The head of the 3 ← 0 band of ¹³⁸Ba¹H⁻

For the ¹Σ⁺ state of ¹³⁸Ba¹H⁻, let ρ = r/(2.346 Å) > 0 be the scaled bond length and z = 1 − 1/ρ. At rotational quantum number J, in cm⁻¹,

H_J = 3.061(−d²/dρ² + J(J + 1)/ρ²) + V, V = 80100z² − 35000z³ − 87000z⁴ + 1000z⁵ + 270000z⁶.

The constant B = 3.061 belongs to the reduced mass 1.0005 u. V was fitted to CCSD(T)/def2-TZVPPD energies from 1.87 to 3.33 Å (rms error 1 cm⁻¹ about its unrounded minimum) and made to keep a single well outside that range; the rounded numbers define H_J.

Its eigenvalues are E(v, J), v = 0, 1, …. The R branch has lines R(J) = E(3, J + 1) − E(0, J). Find a J at which they stop rising and turn back, and prove it. All claims are about this model, not about experiment.

Bounds, including derived ones, are rounded outwards (lower ones down, upper ones up). Widths come from the rounded bounds, not all of which are printed.

An uncertified grid solution has rotational constants B₀ = 3.0200 and B₃ = 2.7741. With m = J + 1 the lines are then near 2748.70 + 5.7941m − 0.2459m², highest at J ≈ 10.8. The centrifugal term −4Dm³, with D = 3.061²/80100 = 0.000117, moves this to 10.4, and the grid's own lines peak at J = 10. A proof needs opposite signs for

R(10) − R(9) = E(3, 11) − E(3, 10) − E(0, 10) + E(0, 9),
R(11) − R(10) = E(3, 12) − E(3, 11) − E(0, 11) + E(0, 10).

Upper bounds alone decide neither. Sharp lower bounds up to v = 3 need a rough one on v = 4. Sturm's theorem gives V ≥ 57700z² − 1 on z < 1. This Kratzer potential has the exact levels 57700·(1 − g/n²) − 1, with g = 57700/3.061 = 18850.0490 and n = v + ½ + √(g + (J + ½)²). Hence E(4, 9) ≥ 3852.8 (n = 142.123759), E(4, 10) ≥ 3907.8 (n = 142.196402), E(4, 11) ≥ 3968.1 (n = 142.276264) and E(4, 12) ≥ 4033.8 (n = 142.363335).

At J = 11, the 4 functions ρ^(156 + k) exp(−150ρ), k = 0, 1, 2, 3, have Ritz values θ = 886.833, 1828.845, 2734.519, 3604.922, rounded up. The residuals (H − θᵢ)φᵢ of the Ritz vectors have the Gram matrix

G ≈ [98.7501, −308.355, −44.8415, 16.4131; −308.355, 1051.22, −358.533, 156.124; −44.8415, −358.533, 2847.15, −939.470; 16.4131, 156.124, −939.470, 4833.38].

The distances to 3968.1 are d = 3081.27, 2139.26, 1233.58, 363.179. Lehmann's lower bounds are the eigenvalues of the matrix form of Temple's formula,

θᵢδᵢⱼ − Gᵢⱼ/√(dᵢdⱼ) ≈ [886.800, 0.120, 0.023, −0.016; 0.120, 1828.353, 0.221, −0.177; 0.023, 0.221, 2732.210, 1.404; −0.016, −0.177, 1.404, 3591.613],

namely E(0, 11) ≥ 886.800, E(1, 11) ≥ 1828.353, E(2, 11) ≥ 2732.208 and E(3, 11) ≥ 3591.614.

The table's first two rows take their upper bounds from ρ^156 to ρ^159, times exp(−150ρ), and each later row adds one power at either end. Widths of enclosures are relative to 2B = 6.122, the spacing of lines near the band's origin. Bounds that are not printed are kept to 7 decimals. Lehmann's times leave out optimizing the Kratzer potential and the exponents.

lower bounds | width of E(0, 11) | width of E(3, 11) | R(10) − R(9) | R(11) − R(10) | time
Kratzer | 1180% | 6530% | [−472, 474] | [−471, 473] | 200 ms
Lehmann, 4 functions | 0.54% | 217% | [−14, 14] | [−15, 14] | 30 ms
Lehmann, 6 functions | 0.0038% | 198% | [−12, 13] | [−13, 13] | 30 ms
Lehmann, 8 functions | 0.00012% | 0.31% | [0.453, 0.495] | [−0.069, −0.032] | 30 ms
Lehmann, 10 functions | 1.6×10⁻⁶% | 0.22% | [0.458, 0.486] | [−0.066, −0.037] | 40 ms
Lehmann, 12 functions | 1.6×10⁻⁶% | 0.0012% | [0.47206, 0.47223] | [−0.05135, −0.05121] | 60 ms

Both signs are first decided with 8 functions. The last row gives

J | E(0, J) | E(3, J + 1) | R(J)
9 | [761.0482654, 761.0482655] | [3542.629097, 3542.629181] | [2781.5808315, 2781.5809156]
10 | [820.9839777, 820.9839778] | [3603.036958, 3603.037031] | [2782.0529802, 2782.0530533]
11 | [886.8053648, 886.8053649] | [3668.807076, 3668.807135] | [2782.0017111, 2782.0017702]

So the R branch of ¹³⁸Ba¹H⁻ turns back at J = 10, about 33.4 cm⁻¹ above the band's origin. The rigid estimate 10.8 is 1 line too late, and the corrected one, 10.4, names the right line.

Gaps and ratios use the printed bounds unless stated. Intermediate decimals and uncertified values are each rounded from full precision.